A particle in a polyiamond of 34 triangles

·· ·· ·· ▼A ▲B ▼C ▲D ·· ··
·· ·· ·· ▲E ▼F ▲G ▼H ▲I ··
▲J ▼K ▲L ▼M ▲N ▼O ▲P ▼Q ▲R
·· ▲S ▼T ▲U ▼V ▲W ▼X ▲Y ▼Z
▲a ▼b ▲c ▼d ▲e ▼f ▲g ▼h ··

These equilateral triangles of side 1 are joined along their common edges. Bound the lowest eigenvalue λ₁ of the continuum −∇² with hard walls. How fast do the bounds converge?

Bounds are rounded outwards (lower ones down, upper ones up), and the tabulated levels μ are rounded down. Gaps and errors come from the printed numbers.

The area is 17√3/2, so Faber–Krahn gives λ₁ ≥ 1.234. Along the three lattice directions, chord lengths ℓ are at most (5, 5, 5) in O; (5, 5, 4) in M, N and P; (5, 4, 4) in Q, V and X. Each chord costs at least π²/ℓ², |∇ψ|² is 2/3 of the three squared derivatives' sum, and no triangle, listed or not, has a smaller Σ1/ℓ² than the first, so λ₁ ≥ (2π²/3)(1/25 + 1/25 + 1/25) ≥ 0.7895.

Crouzeix–Raviart functions are linear on each triangle and match only at edge midpoints. Their lowest level μ obeys μu = 16u − 4s, where s sums u over the other edges of an edge's two triangles. By Collatz–Wielandt, the largest s/u for any positive u on the 42 inner edges bounds μ from below:

edge | u | s | s/u ≤
AB | 12 | 14 + 28 = 42 | 3.500
BC | 14 | 12 + 28 + 10 = 50 | 3.572
BF | 28 | 12 + 14 + 31 + 45 = 102 | 3.643
CD | 10 | 14 + 21 = 35 | 3.500
DH | 21 | 10 + 42 + 25 = 77 | 3.667
EF | 31 | 28 + 40 + 45 = 113 | 3.646
EM | 40 | 31 + 48 + 66 = 145 | 3.625
FG | 45 | 28 + 31 + 42 + 63 = 164 | 3.645
GH | 42 | 21 + 45 + 63 + 25 = 154 | 3.667
GO | 63 | 45 + 42 + 75 + 69 = 231 | 3.667
HI | 25 | 21 + 42 + 28 = 91 | 3.640
IQ | 28 | 25 + 51 + 26 = 102 | 3.643
JK | 8 | 27 | 3.375
KL | 27 | 8 + 48 + 43 = 99 | 3.667
LM | 48 | 40 + 27 + 43 + 66 = 176 | 3.667
LT | 43 | 27 + 48 + 30 + 52 = 157 | 3.652
MN | 66 | 40 + 48 + 75 + 77 = 240 | 3.637
NO | 75 | 63 + 66 + 77 + 69 = 275 | 3.667
NV | 77 | 66 + 75 + 68 + 72 = 281 | 3.650
OP | 69 | 63 + 75 + 51 + 64 = 253 | 3.667
PQ | 51 | 28 + 69 + 64 + 26 = 187 | 3.667
PX | 64 | 69 + 51 + 65 + 49 = 234 | 3.657
QR | 26 | 28 + 51 + 14 = 93 | 3.577
RZ | 14 | 26 + 24 = 50 | 3.572
ST | 30 | 43 + 14 + 52 = 109 | 3.634
Sb | 14 | 30 + 8 + 13 = 51 | 3.643
TU | 52 | 43 + 30 + 68 + 47 = 188 | 3.616
UV | 68 | 77 + 52 + 47 + 72 = 248 | 3.648
Ud | 47 | 52 + 68 + 24 + 28 = 172 | 3.660
VW | 72 | 77 + 68 + 65 + 53 = 263 | 3.653
WX | 65 | 64 + 72 + 53 + 49 = 238 | 3.662
Wf | 53 | 72 + 65 + 30 + 27 = 194 | 3.661
XY | 49 | 64 + 65 + 24 + 24 = 177 | 3.613
YZ | 24 | 14 + 49 + 24 = 87 | 3.625
Yh | 24 | 49 + 24 + 14 = 87 | 3.625
ab | 8 | 14 + 13 = 27 | 3.375
bc | 13 | 14 + 8 + 24 = 46 | 3.539
cd | 24 | 47 + 13 + 28 = 88 | 3.667
de | 28 | 47 + 24 + 30 = 101 | 3.608
ef | 30 | 53 + 28 + 27 = 108 | 3.600
fg | 27 | 53 + 30 + 14 = 97 | 3.593
gh | 14 | 24 + 27 = 51 | 3.643

So μ ≥ 16 − 4×11/3 = 4/3, from DH, GH, GO, KL, LM, NO, OP, PQ and cd. Liu's bound 1/λ₁ ≤ 1/μ + (0.1893h)² allows for what such functions miss on triangles of side h. With h = 1 it gives λ₁ ≥ 1.272. From above, take a continuous piecewise linear ψ with these values on the lattice with h = 1/2, where dots lie on the wall:

             ·   ·   ·   ·   ·
               ·   2   3   3   ·
                 ·   5   7   5   ·
               ·   7  11  10   6   ·
     ·   ·   ·   8  14  15  13   7   ·
   ·   1   3   9  15  18  17  13   6   ·
 ·   ·   ·   8  14  18  19  16  11   4   ·
       ·   5  11  15  17  16  12   6   ·
     ·   3   7  11  13  13  11   6   ·
   ·   1   3   5   7   7   6   4   ·
 ·   ·   ·   ·   ·   ·   ·   ·   ·

With Σψ² = 5557 and Σψψ′ = 15110 over neighbouring pairs, λ₁ ≤ 32(16671 − 15110)/(16671 + 15110) ≤ 1.572. On finer meshes, the same two methods give:

h | edges | μ | lower | upper | gap/upper | time
1/2 | 186 | 1.47055 | 1.4514 | 1.5615 | 7.1% | 20 ms
1/4 | 780 | 1.492435 | 1.48746 | 1.52190 | 2.3% | 40 ms
1/8 | 3192 | 1.49998 | 1.49872 | 1.51000 | 0.75% | 90 ms
1/16 | 12912 | 1.5026601 | 1.502344 | 1.506223 | 0.26% | 1.2 s (also bounding λ₂ to λ₅)

Given λ₂ ≥ 3.34 from the last mesh, Lehmann–Goerisch with 2025 quartic functions narrows this to 1.504253 ≤ λ₁ ≤ 1.504266.

Against λ₁ ≈ 1.504260, halving h divides the lower bound's error by 3.15, 3.03 and 2.89 in turn, and the upper bound's by 3.24, 3.07 and 2.92. The widest corner is 300°, where ψ grows as r^(3/5), so the factor should tend to 2^(6/5) = 2.30 rather than 4.